Local energies for the spin-1/2 XXZ model on a graph of six sites and six bonds

The bonds ⟨ij⟩ are 1–2, 2–3, 2–4, 3–5, 4–5, 4–6. H = Σ J [SᵢˣSⱼˣ + SᵢʸSⱼʸ + Δ SᵢᶻSⱼᶻ], in the sector whose total Sᶻ is N below its maximum. Enclose the lowest eigenvalue E₀ for
  (a) N = 3; J = 4; Δ = 2
  (b) N = 3; J = 4; Δ = 1/2

Bounds are rounded outwards (lower ones down, upper ones up). Percentages come from the rounded numbers as printed.

(a) Turn sites 1, 3 and 4 by π about z, which reverses the sign of the transverse terms (Marshall). No off-diagonal element is positive, so by Perron–Frobenius some ground state is nonnegative and has every symmetry. Up to the site permutation (1 6)(2 4)(3 5), and flipping all spins, the amplitudes (with their weights) are ψ₁ on ↓↓↓↑↑↑ (2), ψ₂ on ↓↓↑↓↑↑ (4), ψ₃ on ↓↓↑↑↓↑ (2), ψ₄ on ↓↓↑↑↑↓ (4), ψ₅ on ↓↑↓↓↑↑ (2), ψ₆ on ↓↑↓↑↑↓ (4), ψ₇ on ↓↑↑↓↓↑ (2). The weight w counts the configurations that share an amplitude. H is symmetric for the squared norm Σ wψ², and ⟨H⟩ = Σ wψ(Hψ)/Σ wψ². On the amplitudes, H acts as
  (Hψ)₁ = 4ψ₁ − 2ψ₃ − 2ψ₅
  (Hψ)₂ = −2ψ₃ − 2ψ₄ − 2ψ₅
  (Hψ)₃ = −2ψ₁ − 4ψ₂ − 4ψ₃ − 2ψ₇
  (Hψ)₄ = −2ψ₂ − 2ψ₄ − 2ψ₆
  (Hψ)₅ = −2ψ₁ − 4ψ₂ − 12ψ₅ − 4ψ₆ − 2ψ₇
  (Hψ)₆ = −2ψ₄ − 2ψ₅ − 6ψ₆ − 2ψ₇
  (Hψ)₇ = −2ψ₃ − 2ψ₅ − 4ψ₆ − 4ψ₇
The row sums are 0, −6, −12, −6, −24, −12, −12, so E₀ ≥ −24 (Gershgorin).

For any positive ψ, the lowest level is a weighted average of the entry-by-entry ratios Hψ/ψ, as the overlap of ψ with that nonnegative ground state shows. So the least ratio is a lower bound (Barta), while ⟨H⟩ is an upper bound. ψ = (1, 1, 1, 1, 5, 2, 2) gives Hψ = (−8, −14, −14, −8, −78, −28, −28), with ratios −8, −14, −14, −8, −15.6, −14, −14. The least gives E₀ ≥ −78/5 = −15.6, and ⟨H⟩ = (−16 − 56 − 28 − 32 − 780 − 224 − 112)/(2 + 4 + 2 + 4 + 50 + 16 + 8) = −624/43 ≤ −14.5116.

ψ = (2, 2, 2, 1, 12, 4, 4) gives Hψ = (−20, −30, −28, −14, −180, −58, −60), with ratios −10, −15, −14, −14, −15, −14.5, −15. The least gives E₀ ≥ −15, and ⟨H⟩ = (−80 − 240 − 112 − 56 − 4320 − 928 − 480)/(8 + 16 + 8 + 4 + 288 + 64 + 32) = −74/5 = −14.8.

ψ = (11, 15, 13, 7, 88, 28, 29) gives Hψ = (−158, −216, −192, −100, −1308, −416, −430), with ratios of about −14.36, −14.4, −14.77, −14.29, −14.86, −14.86, −14.83. The least gives E₀ ≥ −327/22 ≥ −14.8637, and ⟨H⟩ = (−3476 − 12960 − 4992 − 2800 − 230208 − 46592 − 24940)/(242 + 900 + 338 + 196 + 15488 + 3136 + 1682) ≤ −14.8288.

Hence −14.8637 ≤ E₀ ≤ −14.8288, a gap of 1.2% of the trial energy's depth below the best unsymmetrized configuration (at −12). Numerically (uncertified) E₀ ≈ −14.8299, so the lower bound has 97% of the slack.

(b) Now
  (Hψ)₁ = ψ₁ − 2ψ₃ − 2ψ₅
  (Hψ)₂ = −2ψ₃ − 2ψ₄ − 2ψ₅
  (Hψ)₃ = −2ψ₁ − 4ψ₂ − ψ₃ − 2ψ₇
  (Hψ)₄ = −2ψ₂ − 2ψ₄ − 2ψ₆
  (Hψ)₅ = −2ψ₁ − 4ψ₂ − 3ψ₅ − 4ψ₆ − 2ψ₇
  (Hψ)₆ = −2ψ₄ − 2ψ₅ − 3ψ₆ − 2ψ₇
  (Hψ)₇ = −2ψ₃ − 2ψ₅ − 4ψ₆ − ψ₇
The row sums are −3, −6, −9, −6, −15, −9, −9, so E₀ ≥ −15.

ψ = (2, 3, 3, 2, 6, 4, 4) gives Hψ = (−16, −22, −27, −18, −58, −36, −38), with ratios of about −8, −7.33, −9, −9, −9.67, −9, −9.5. The least gives E₀ ≥ −29/3 ≥ −9.6667, and ⟨H⟩ = (−64 − 264 − 162 − 144 − 696 − 576 − 304)/(8 + 36 + 18 + 16 + 72 + 64 + 32) = −1105/123 ≤ −8.9837.

ψ = (6, 8, 9, 6, 20, 13, 14) gives Hψ = (−52, −70, −81, −54, −184, −119, −124), with ratios of about −8.67, −8.75, −9, −9, −9.2, −9.15, −8.86. The least gives E₀ ≥ −46/5 = −9.2, and ⟨H⟩ = (−624 − 2240 − 1458 − 1296 − 7360 − 6188 − 3472)/(72 + 256 + 162 + 144 + 800 + 676 + 392) = −3773/417 ≤ −9.0479.

ψ = (24, 32, 36, 25, 84, 55, 57) gives Hψ = (−216, −290, −326, −224, −762, −497, −517), with ratios of about −9, −9.06, −9.06, −8.96, −9.07, −9.04, −9.07. The least gives E₀ ≥ −127/14 ≥ −9.0715, and ⟨H⟩ = (−10368 − 37120 − 23472 − 22400 − 128016 − 109340 − 58938)/(1152 + 4096 + 2592 + 2500 + 14112 + 12100 + 6498) ≤ −9.0511.

Hence −9.0715 ≤ E₀ ≤ −9.0511, a gap of 0.34% of the trial energy's depth below the best unsymmetrized configuration (at −3). Numerically E₀ ≈ −9.0513, so the lower bound has over 99% of the slack.